Ground state of 14 particles with the Yukawa repulsion exp(−3r)/r in a 2D harmonic trap

14 identical classical particles move in 2 dimensions, each with the energy U = ρ²/2 at distance ρ from the centre. Each of the 91 pairs adds v = exp(−3r)/r, with r the straight-line distance. Enclose the lowest energy E₀ over all configurations.

Bounds are rounded outwards (lower ones down, upper ones up). Gaps come from the printed bounds.

The tangent in r² at r = 1.21 gives v ≥ 0.072645 − 0.034651r² (rounded outwards). As Σ_pairs r² ≤ 14 Σρ², each particle is left with U − 0.485114ρ² ≥ 0, and E₀ ≥ 6.61. A regular 14-gon at ρ = 1.15 has the distances 0.512, 0.998, 1.434, 1.798, 2.072, 2.242, 2.3. Unrounded, they give v = 0.421, 0.0502, 0.00944, 0.00253, 0.000963, 0.000534, 0.000438, with U = 0.6613, so E₀ ≤ 16.05.

The best of 600 numerical descents (2 mirror lines), with its particles grouped by ρ, and with distances and energies from the unrounded positions:
particles | ρ | azimuths φ (°) | nearest r | ΣU | Σv within
4 | 0.45 to 0.51 | 36 126 216 306 | 0.682 | 0.4650 | 0.8778
10 | 1.09 to 1.26 | 0 36 72 108 144 180 216 252 288 324 | 0.72 to 0.74 | 7.0053 | 1.5935
Pairs between rows add 1.8451. The total, verified and rounded up, gives E₀ ≤ 11.787.

Let K(x, x′) = Σ_m K_m(ρ, ρ′) cos m(φ − φ′). If each K_m is a positive semidefinite form in a few functions of ρ, then Σ_ij K, with i = j included, is a sum of squares. Subtracting it and sharing the one-body terms among the pairs gives E₀ ≥ 91 min [v − 2K(x, x′) + W(x) + W(x′)] with W = [U − K(x, x)]/13. With functions adapted to the trial configuration above, a semidefinite program picks K at sampled positions, and the minimum is then bounded rigorously on small cells, and far out by the growth of U. Its dual, the relaxed optimum, is a pair distribution that no configuration need have. The table gives its (uncertified) particle count and mean ρ in zones cut midway between the rows above. Gaps are relative to 14a|v′(a)| = 6.97, with a = 0.725 the median nearest distance.
functions for m = 0, 1, … | relaxed optimum | lower bound | gap | seconds
3 1 1 1 | 10.95 at 0.63, 3.05 at 1.35 | 7.85 | 56% | 5.4
4 2 2 1 1 1 | 2.82 at 0.3, 11.18 at 1.04 | 10.25 | 22% | 5.7
5 3 3 2 2 2 1 1 1 | 4.73 at 0.52, 9.27 at 1.18 | 11.440 | 5.0% | 6.8
7 5 5 4 4 3 3 2 2 1 1 1 | 4.64 at 0.52, 9.36 at 1.2 | 11.745 | 0.60% | 7.2
9 7 7 6 6 5 5 4 4 3 3 3 2 2 1 1 1 | 4.44 at 0.51, 9.56 at 1.2 | 11.758 | 0.42% | 10

A harmonic costs nothing on a thin ring where its own sum vanishes. On the trial's largest row, the unrounded angles give Σ_ij cos m(φ − φ′) = 0, 0.0004, 0, 0.01, 0, 0.02, 0, 0.01, 0, 99.85, 0, 0.02, 0, 0.13 for m = 1 to 14. Of the best kernel's gap of 0.029 (with shares from unrounded values), 38% is the trial's Σ_ij K, led by m = 0 (29%) and m = 2 (4%). Passing from sampled positions to whole cells loses 23%, and the rest is pairs above the minimum.

The number n of particles with ρ < 0.8125 is 4 in the trial and 4.44 in the best kernel's relaxed optimum. Once n is fixed, pairs with two, one or no particles there can have separate minima. For n = 4 a new kernel gives 6 × 0.122324 + 40 × 0.128898 + 45 × 0.130683 ≥ 11.770. One more kernel is made for n = 0 to 3 together and one for n = 5 to 14 together (42 s in all), and each n takes the best bound from any kernel, the earlier ones included:
n | E, at least
0 to 1 | 11.960
2 | 11.904
3 | 11.833
4 | 11.770
5 | 11.771
6 | 11.803
7 to 14 | 11.833
Bounds above 11.787 rule out all but n = 4 and 5 for a ground state. In all, 11.770 ≤ E₀ ≤ 11.787, a gap of 0.24% against the tangent's 74%.